A sum of squares for a compass model in a field on a hexagon

Each site has a spin ½ with Pauli matrices X, Y, Z, and a string is a product of these. Enclose the lowest eigenvalue E₀ of
  (a) H = 2X₁X₂ + 2Z₁Z₆ + 2Z₂Z₃ + 2X₃X₄ + 2Z₄Z₅ + 2X₅X₆ − X₁ − X₂ − X₃ − X₄ − X₅ − X₆ − Z₁ − Z₂ − Z₃ − Z₄ − Z₅ − Z₆
  (b) H = −Z₁Z₂ − X₁X₆ − X₂X₃ − Z₃Z₄ − X₄X₅ − Z₅Z₆ − Z₁ − Z₂ − Z₃ − Z₄ − Z₅ − Z₆

Bounds are rounded outwards (lower ones down, upper ones up). Unless stated otherwise, percentages come from the rounded numbers as printed.

(a) Giving each term its own lowest eigenvalue, E₀ ≥ −24. The aim is to write the energy as a constant plus squares A†A, whose means cannot be negative. H is unchanged by the site permutations (1 3 5)(2 4 6) and (1 2)(3 6)(4 5). Average the ground state over the group that these generate, and write ≃ between operators that then have equal means. Then H ≃ 6X₁X₂ + 6Z₁Z₆ − 6X₁ − 6Z₁. In A†A, two strings with real coefficients leave a cross term only if they commute, and a relative factor i reverses that. Take
  A₁ = 6 + 10X₅X₆ − 4X₅ − 2X₆ + Z₄ + iY₆ + iY₅X₆ − 2iZ₄Y₅X₆ − 4iZ₁X₅Y₆
    A₁†A₁ = 179 + 136X₅X₆ − 88X₅ − 104X₆ + 8Z₄ + 20Z₄X₅X₆ − 20X₅Z₆ − 20Z₅ + 40Z₄Z₅ + 80Z₁Z₆ − 8Z₄X₅ + 8Z₅X₆ − 16Z₄Z₅X₆ − 4Z₄X₆ + 4Z₆ − 16Z₁X₅Z₆ − 8Z₁X₅ − 8Z₁Z₅Z₆ + 16Z₁Z₄Z₅Z₆ ≃ 179 + 136X₁X₂ − 192X₁ − 8Z₁ + 20X₁X₂Z₃ − 12Z₁X₂ + 120Z₁Z₆ − 8Z₁X₆ − 32X₁Z₂Z₃ − 12X₁Z₃ − 8Z₁Z₂Z₃ + 16Z₁Z₂Z₃Z₆
  A₂ = 10 + 5X₃X₄ + 10Z₄Z₅ − X₃ − 2X₄ − 3Z₄ − 3Z₅ − iY₅ − 2iY₄Z₅ + 2iY₅X₆ − iZ₂Y₃X₄ + 4iX₃Y₄Z₅ + iZ₁X₅Y₆
    A₂†A₂ = 275 + 184X₃X₄ + 170Z₄Z₅ − 56X₃ − 90X₄ − 120Z₄ − 120Z₅ − 54X₃X₄Z₅ + 16X₃Z₄Z₅ + 10Z₂Z₃ − 20Z₄X₅ + 40Z₄X₅X₆ + 20Z₂Y₃Y₄Z₅ − 20Z₁Z₄Y₅Y₆ + 6X₃Z₄ + 6X₃Z₅ − 2Z₂Z₃X₄ + 24X₄Z₅ − 6Z₂Y₃Y₄ + 6X₅ − 12X₅X₆ + 6Z₁Y₅Y₆ − 4X₆ + 2Z₂Y₃X₄Y₅ − 4Z₂Y₃X₄Y₅X₆ + 4Z₁Z₅Z₆ − 8Z₂Z₃Z₄Z₅ − 2Z₁Z₂Y₃X₄X₅Y₆ ≃ 275 + 172X₁X₂ + 180Z₁Z₆ − 144X₁ − 240Z₁ − 14X₁X₂Z₃ + 14X₁Z₂Z₃ + 4Z₁X₆ + 6Z₁X₂ + 6X₁Z₃ + 2Y₁X₂Y₃Z₆ − 4X₁Y₂X₃Y₄Z₅ + 4Z₁Z₂Z₃ − 8Z₁Z₂Z₃Z₆ − 2X₁Y₂Z₃Z₄Y₅X₆
Let W = A₁†A₁ + 2A₂†A₂, and compare it with the energy term by term:
operator | coefficient in W | in 80H
X₁X₂ | 136 + 2·172 = 480 | 480
Z₁Z₆ | 120 + 2·180 = 480 | 480
X₁ | −192 + 2·(−144) = −480 | −480
Z₁ | −8 + 2·(−240) = −488 | −480
X₁X₂Z₃ | 20 + 2·(−14) = −8 | 0
Z₁X₂ | −12 + 2·6 = 0 | 0
Z₁X₆ | −8 + 2·4 = 0 | 0
X₁Z₂Z₃ | −32 + 2·14 = −4 | 0
X₁Z₃ | −12 + 2·6 = 0 | 0
Z₁Z₂Z₃ | −8 + 2·4 = 0 | 0
Z₁Z₂Z₃Z₆ | 16 + 2·(−8) = 0 | 0
Y₁X₂Y₃Z₆ | 2·2 = 4 | 0
X₁Y₂X₃Y₄Z₅ | 2·(−4) = −8 | 0
X₁Y₂Z₃Z₄Y₅X₆ | 2·(−2) = −4 | 0
1 | 179 + 2·275 = 729 | 0
So 80H ≃ W − 729 + 8Z₁ + 8X₁X₂Z₃ + 4X₁Z₂Z₃ − 4Y₁X₂Y₃Z₆ + 8X₁Y₂X₃Y₄Z₅ + 4X₁Y₂Z₃Z₄Y₅X₆. As ⟨W⟩ ≥ 0 and no string's mean exceeds 1 in size, E₀ ≥ (−729 − 8 − 8 − 4 − 4 − 8 − 4)/80 = −153/16 = −9.5625.

For an upper bound, take these blocks side by side (unnormalized, with Z = 1 on ↑):
  |↑↑⟩ + 4|↑↓⟩ − |↓↑⟩ on sites 1 and 2, with ⟨X₁⟩ = −1/9, ⟨Z₁⟩ = 8/9, ⟨X₂⟩ = 4/9, ⟨Z₂⟩ = −7/9, ⟨X₁X₂⟩ = −4/9
  7|↑↑⟩ + |↑↓⟩ + |↓↑⟩ − |↓↓⟩ on sites 3 and 4, with ⟨X₃⟩ = ⟨X₄⟩ = 3/13, ⟨Z₃⟩ = ⟨Z₄⟩ = 12/13, ⟨X₃X₄⟩ = −3/13
  3|↑↑⟩ − |↑↓⟩ − |↓↑⟩ − 7|↓↓⟩ on sites 5 and 6, with ⟨X₅⟩ = ⟨X₆⟩ = 2/15, ⟨Z₅⟩ = ⟨Z₆⟩ = ⟨X₅X₆⟩ = −2/3
A term's mean is the product of its parts' means in the blocks. This gives ⟨H⟩ = 2·(−4/9) + 2·(8/9)·(−2/3) + 2·(−7/9)·(12/13) + 2·(−3/13) + 2·(12/13)·(−2/3) + 2·(−2/3) + 1/9 − 4/9 − 3/13 − 3/13 − 2/15 − 2/15 − 8/9 + 7/9 − 12/13 − 12/13 + 2/3 + 2/3 ≤ −8.2210.

Hence −9.5625 ≤ E₀ ≤ −8.2210, a gap of 16% of the trial energy's depth below the spectrum's mean (at 0). Numerically (uncertified) E₀ ≈ −8.7016, so the lower bound has 64% of the slack. Of the unrounded lower bound's slack in the ground state, in shares rounded to add up, the squares in turn hold 17%, 35%, and the leftover terms 48%.

(b) Term by term, E₀ ≥ −12. Average as before. Then H ≃ −3Z₁Z₂ − 3X₁X₆ − 6Z₁. Take
  A₁ = 12 − 3Z₃Z₄ − 3X₄X₅ − 8Z₄
    A₁² = 226 − 72Z₃Z₄ − 72X₄X₅ − 192Z₄ + 48Z₃ ≃ 226 − 72Z₁Z₂ − 72X₁X₆ − 144Z₁
Let W = A₁²:
operator | in W | in 24H
Z₁Z₂ | −72 | −72
X₁X₆ | −72 | −72
Z₁ | −144 | −144
1 | 226 | 0
So 24H ≃ W − 226. As ⟨W⟩ ≥ 0, E₀ ≥ −113/12 ≥ −9.4167.

For an upper bound, take these blocks side by side:
  7|↑↑⟩ + |↓↓⟩ on sites 1 and 6, with ⟨Z₁⟩ = ⟨Z₆⟩ = 24/25, ⟨X₁X₆⟩ = 7/25
  7|↑↑⟩ + |↓↓⟩ on sites 2 and 3, with ⟨Z₂⟩ = ⟨Z₃⟩ = 24/25, ⟨X₂X₃⟩ = 7/25
  7|↑↑⟩ + |↓↓⟩ on sites 4 and 5, with ⟨Z₄⟩ = ⟨Z₅⟩ = 24/25, ⟨X₄X₅⟩ = 7/25
This gives ⟨H⟩ = −(24/25)·(24/25) − 7/25 − 7/25 − (24/25)·(24/25) − 7/25 − (24/25)·(24/25) − 24/25 − 24/25 − 24/25 − 24/25 − 24/25 − 24/25 = −9.3648.

Hence −9.4167 ≤ E₀ ≤ −9.3648, a gap of 0.55% of the trial energy's depth below the spectrum's mean (at 0). Numerically E₀ ≈ −9.3730, so the lower bound has 84% of the slack.